20 particles with the Yukawa repulsion exp(−2r)/r in a periodic 2D cell

20 identical classical particles lie in a periodic cell of area 20, which is a √3 : 2 rectangle. They and their images interact by v(r) = exp(−2r)/r. Enclose e₀, the least value of the energy per particle e.

Bounds, including those on the frustration, are rounded outwards (lower ones down, upper ones up). Gaps come from the printed bounds.

The edges are 4.162, 4.806, and the wave exp(2πik·x) with indices (n₁ n₂) has k² = q/69.282, where q = 4n₁² + 3n₂². Take Ewald's split v = s + w with s = ∫ exp(−τr²) exp(−1/τ) dτ/√(πτ) over τ > π, and let a hat denote the Fourier transform. Then e = b + ½ Σ s(r) + ½ Σ m ŵ(k). The first sum is over a particle's partners and images, averaged over particles, and the second over k ≠ 0, with m = |Σ exp(2πik·x)|²/400. The constant is b = [ŵ(0) − w(0)]/2 = 0.36505. Both sums are nonnegative, so e₀ ≥ 0.3650.

A Bravais lattice fits if its reciprocal basis has integer indices with determinant ±20. The best found are:
basis | q | first three r (partners) | ½ Σ s | ½ Σ m ŵ | e, at most
(0 5) (4 2) | 75, 76 | 1.04 (2), 1.047 (2), 1.146 (2) | 0.015855 | 0.013832 | 0.39474
(4 0) (2 5) | 64, 91 | 0.961 (2), 1.146 (4), 1.778 (4) | 0.01837 | 0.01585 | 0.39927
(4 1) (0 5) | 67, 75 | 0.983 (2), 1.04 (2), 1.271 (2) | 0.018453 | 0.015941 | 0.39945
(2 −4) (3 4) | 64, 84 | 0.961 (2), 1.101 (2), 1.201 (2) | 0.01862 | 0.01605 | 0.39972
None of 304 numerical descents beats the first.

Following Delsarte and Yudin, move a function g(x) = Σ g_k cos(2πk·x)/20 from the first sum to the second. Both stay nonnegative if g lies below s summed over images and g_k ≥ −ŵ(k), and the bound rises by [g₀ − g(0)]/2. Linear programs find g, and Taylor bounds on boxes prove the inequality. Gaps are relative to the 0.0297 between b and the upper bound. Unused waves have g_k = 0, so their ½ Σ m ŵ is dropped, which is listed for the best trial on the same scale. The relaxed (dual) optimum can give an unused wave an impossible m ≤ −0.002, and the first with k² < 5.5 is named.
q up to | waves | lower bound | gap | dropped | violated | seconds
19 | 20 | 0.3690 | 87% | 47% | m(0 3) = −0.034 | 0.1
43 | 40 | 0.3774 | 58% | 47% | m(0 4) = −0.25 | 0.3
76 | 70 | 0.3838 | 37% | 8.1% | m(2 5) = −0.041 | 0.3
151 | 142 | 0.39387 | 2.9% | under 0.1% | m(6 2) = −0.11 | 0.4
228 | 210 | 0.39434 | 1.3% | under 0.1% | m(0 9) = −0.090 | 0.8
343 | 318 | 0.39438 | 1.2% | under 0.1% | m(9 3) = −0.061 | 1.0
So 0.39438 ≤ e₀ ≤ 0.39474.

Some waves of the best certificate, with m averaged over those related by symmetry (uncertified; 0 means zero within the solvers' tolerance):
indices | number | q | k | ŵ | ŵ + g_k | m, relaxed | m, trial
(0 1) | 2 | 3 | 0.208 | 0.895 | 0.933 | 0 | 0
(1 0) | 2 | 4 | 0.240 | 0.796 | 0.828 | 0 | 0
(1 1) | 4 | 7 | 0.318 | 0.577 | 0.601 | 0 | 0
(2 3) | 4 | 43 | 0.788 | 0.0391 | 0.0248 | 0 | 0
(0 4) | 2 | 48 | 0.832 | 0.0286 | 0.0139 | 0 | 0
(3 2) | 4 | 48 | 0.832 | 0.0286 | 0.0157 | 0 | 0
(1 4) | 4 | 52 | 0.866 | 0.0224 | 0.00916 | 0 | 0
(3 3) | 4 | 63 | 0.954 | 0.0117 | 0.0014 | 0 | 0
(2 4) | 4 | 64 | 0.961 | 0.0110 | 0.0013 | 0 | 0
(4 0) | 2 | 64 | 0.961 | 0.0110 | 0.00023 | 0 | 0
(4 1) | 4 | 67 | 0.983 | 0.00926 | 0 | 0.055 | 0
(0 5) | 2 | 75 | 1.040 | 0.00587 | 0 | 0.62 | 1
(4 2) | 4 | 76 | 1.047 | 0.00555 | 0 | 0.40 | 0.50
(1 5) | 4 | 79 | 1.068 | 0.00469 | 0 | 0.16 | 0
(3 4) | 4 | 84 | 1.101 | 0.00355 | 0 | 0.15 | 0
(2 5) | 4 | 91 | 1.146 | 0.00241 | 1.7×10⁻⁵ | 0 | 0
(4 3) | 4 | 91 | 1.146 | 0.00241 | 0 | 0.40 | 0.50
(5 0) | 2 | 100 | 1.201 | 0.00148 | 0 | 0.064 | 0
(5 1) | 4 | 103 | 1.219 | 0.00126 | 0.00058 | 0 | 0
(0 6) | 2 | 108 | 1.249 | 0.000962 | 0 | 0.033 | 0
Over all waves, and from unrounded values, the trial's ½ Σ (ŵ + g_k) m is under 1% of the gap, and its pairs' s − g is the rest.

The infinite triangular crystal has e = 0.393543. This cell provably frustrates it, by between 0.00083 and 0.0012 per particle.